Ground-state bootstrap of a circuit of six Josephson junctions on three islands

Superconducting islands 1, 2 and 3 and the ground, 0, are joined by the junctions 1–0, 1–2 (flux phase π), 1–3 (flux phase π), 2–0, 2–3 and 3–0 (area 0.5). A junction of the default area, 1, has capacitance C and Josephson energy 3, in units of e²/2C. H = 4nᵀc⁻¹n + V, where c is the capacitance matrix in units of C, nⱼ = −i ∂/∂φⱼ counts Cooper pairs, with no cut-off, and
  V = −3 cos φ₁ − 3 cos φ₂ − 1.5 cos φ₃ + 3 cos(φ₁ − φ₃) + 3 cos(φ₁ − φ₂) − 3 cos(φ₂ − φ₃).
Bound the ground energy E₀ on both sides.

Bounds, including derived ones, are rounded outwards (lower ones down, upper ones up). Gaps and growth factors come from the printed numbers.

Here c = [3, −1, −1; −1, 3, −1; −1, −1, 2.5], so the charging energy is (13n₁² + 14n₁n₂ + 16n₁n₃ + 13n₂² + 16n₂n₃ + 16n₃²)/6. The ground state is invariant under (φ₁, φ₂, φ₃) → (−φ₁, −φ₂, −φ₃). For an angle θ, write i[H, θ] = 2κm with [θ, m] = i, and V′ = i[m, V]. The stationarity of m sin tθ is the recursion 2κt⟨m cos tθ m⟩ = ⟨V′ sin tθ⟩ − ½κt³⟨cos tθ⟩. For instance, at t = 1:
  θ = φ₁: κ = 13/6, m = (13n₁ + 7n₂ + 8n₃)/13, V′ = (39 sin φ₁ + 21 sin φ₂ + 12 sin φ₃ − 15 sin(φ₁ − φ₃) − 18 sin(φ₁ − φ₂) − 3 sin(φ₂ − φ₃))/13
    ⟨m cos θ m⟩ = (234 − 169⟨cos φ₁⟩ − 108⟨cos φ₂⟩ − 90⟨cos φ₃⟩ − 234⟨cos 2φ₁⟩ − 126⟨cos(φ₁ + φ₂)⟩ − 72⟨cos(φ₁ + φ₃)⟩ + 72⟨cos(φ₁ − φ₃)⟩ + 126⟨cos(φ₁ − φ₂)⟩ + 90⟨cos(2φ₁ − φ₃)⟩ + 108⟨cos(2φ₁ − φ₂)⟩ + 18⟨cos(φ₁ + φ₂ − φ₃)⟩ − 18⟨cos(φ₁ − φ₂ + φ₃)⟩)/676
  θ = φ₁ − φ₃: κ = 13/6, m = (5n₁ − n₂ − 8n₃)/13, V′ = (15 sin φ₁ − 3 sin φ₂ − 12 sin φ₃ − 39 sin(φ₁ − φ₃) − 18 sin(φ₁ − φ₂) + 21 sin(φ₂ − φ₃))/13
    ⟨m cos θ m⟩ = (−234 + 72⟨cos φ₁⟩ + 90⟨cos φ₃⟩ − 169⟨cos(φ₁ − φ₃)⟩ + 126⟨cos(φ₁ − φ₂)⟩ − 108⟨cos(φ₂ − φ₃)⟩ − 90⟨cos(2φ₁ − φ₃)⟩ + 18⟨cos(φ₁ + φ₂ − φ₃)⟩ − 72⟨cos(φ₁ − 2φ₃)⟩ − 18⟨cos(φ₁ − φ₂ − φ₃)⟩ + 234⟨cos(2φ₁ − 2φ₃)⟩ + 108⟨cos(2φ₁ − φ₂ − φ₃)⟩ − 126⟨cos(φ₁ + φ₂ − 2φ₃)⟩)/676

For a real periodic F, H is the local energy ε = (H exp F)/exp F plus a positive form in the operators ∂ⱼ − ∂ⱼF. Take
  F = 0.46 cos φ₁ + 0.57 cos φ₂ + 0.28 cos φ₃ − 0.58 cos(φ₁ − φ₃) − 0.6 cos(φ₁ − φ₂) + 0.59 cos(φ₂ − φ₃)
  ∂₁F = −0.46 sin φ₁ + 0.58 sin(φ₁ − φ₃) + 0.6 sin(φ₁ − φ₂)
  ∂₂F = −0.57 sin φ₂ − 0.6 sin(φ₁ − φ₂) − 0.59 sin(φ₂ − φ₃)
  ∂₃F = −0.28 sin φ₃ − 0.58 sin(φ₁ − φ₃) + 0.59 sin(φ₂ − φ₃)
  ε = (−214474 − 173376 cos φ₁ − 205112 cos φ₂ − 97350 cos φ₃ + 27508 cos 2φ₁ + 36708 cos(φ₁ + φ₂) + 20608 cos(φ₁ + φ₃) + 231072 cos(φ₁ − φ₃) + 227200 cos(φ₁ − φ₂) + 42237 cos 2φ₂ + 25536 cos(φ₂ + φ₃) − 273896 cos(φ₂ − φ₃) + 12544 cos 2φ₃ − 26680 cos(2φ₁ − φ₃) − 33120 cos(2φ₁ − φ₂) + 1184 cos(φ₁ + φ₂ − φ₃) − 25984 cos(φ₁ − 2φ₃) + 5428 cos(φ₁ − φ₂ + φ₃) − 6612 cos(φ₁ − φ₂ − φ₃) − 41040 cos(φ₁ − 2φ₂) + 33630 cos(2φ₂ − φ₃) + 26432 cos(φ₂ − 2φ₃) + 43732 cos(2φ₁ − 2φ₃) + 41760 cos(2φ₁ − φ₂ − φ₃) + 43200 cos(2φ₁ − 2φ₂) − 47908 cos(φ₁ + φ₂ − 2φ₃) − 42480 cos(φ₁ − 2φ₂ + φ₃) + 45253 cos(2φ₂ − 2φ₃))/120000
A sum of squares proves ε ≥ −6.39, so E₀ ≥ −6.39.

At level L, an operator O combines products of up to L of V's exponentials, and of up to L − 1 with one nⱼ. Every state has ⟨O†O⟩ ≥ 0, and the ground state is stationary and has ⟨O†[H, O]⟩ ≥ 0 too. The least and greatest ⟨H⟩ that they allow bound E₀, by exactly checked semidefinite duals. The gap is from the lower bound to the best trial energy, relative to the zero-point energy, E₀ − min V ≈ 4.87.

L | operators | lower, from ⟨O†O⟩ alone | lower | upper | gap | seconds
1 | 16 | −6.49 | −6.27 | none | 0.10 | 0.1
2 | 94 | −5.827 | −5.783 | −4.02 | 0.0029 | 34

Trial states give E₀ ≤ −3.57 (a product state) and E₀ ≤ −5.769 (all |nⱼ| ≤ 9). With constraints left out at level 2:

restriction | lower | distance from the best trial energy grows by
no new operator uses φ₁ | −5.792 | ×1.6
no new operator uses φ₁ − φ₃ | −5.798 | ×2.1
no new operator uses φ₃ | −5.789 | ×1.4

The constraints bound other means too. The last two columns are uncertified.

mean of | certified at level 2, with ⟨H⟩ ≤ the trial energy | an optimum of ⟨O†O⟩ ≥ 0 at level 1 | product state
cos φ₁ | [−0.319, −0.245] | −0.11 | −0.20
cos(φ₁ − φ₂) | [−0.690, −0.665] | −0.64 | −0.39
cos(φ₁ − φ₃) | [−0.707, −0.685] | −0.67 | −0.40
cos φ₂ | [0.516, 0.595] | 0.55 | 0.68

The mean of −3 cos φ₁ is provably positive, so that term is frustrated. O = −sin φ₁ + sin φ₂ + 0.4 sin φ₃ − 0.6 sin(φ₁ − φ₃) − 0.7 sin(φ₁ − φ₂) − 0.2 sin(φ₂ − φ₃) has zero mean, ⟨O[H, O]⟩ ≤ 5.552 and ⟨O²⟩ ≥ 3.791, so E₁ − E₀ ≤ 1.465 (diagonalization gives 1.229). With a flux phase of π on junction 2–3 instead, level 2 and a trial state put E₀ in [−3.595, −3.582], higher by at least 2.17. The harmonic approximation min V + ½Σω, with min V ≈ −10.645 and ω ≈ 1.91, 4.52, 4.72, gives −5.07, which is provably too high.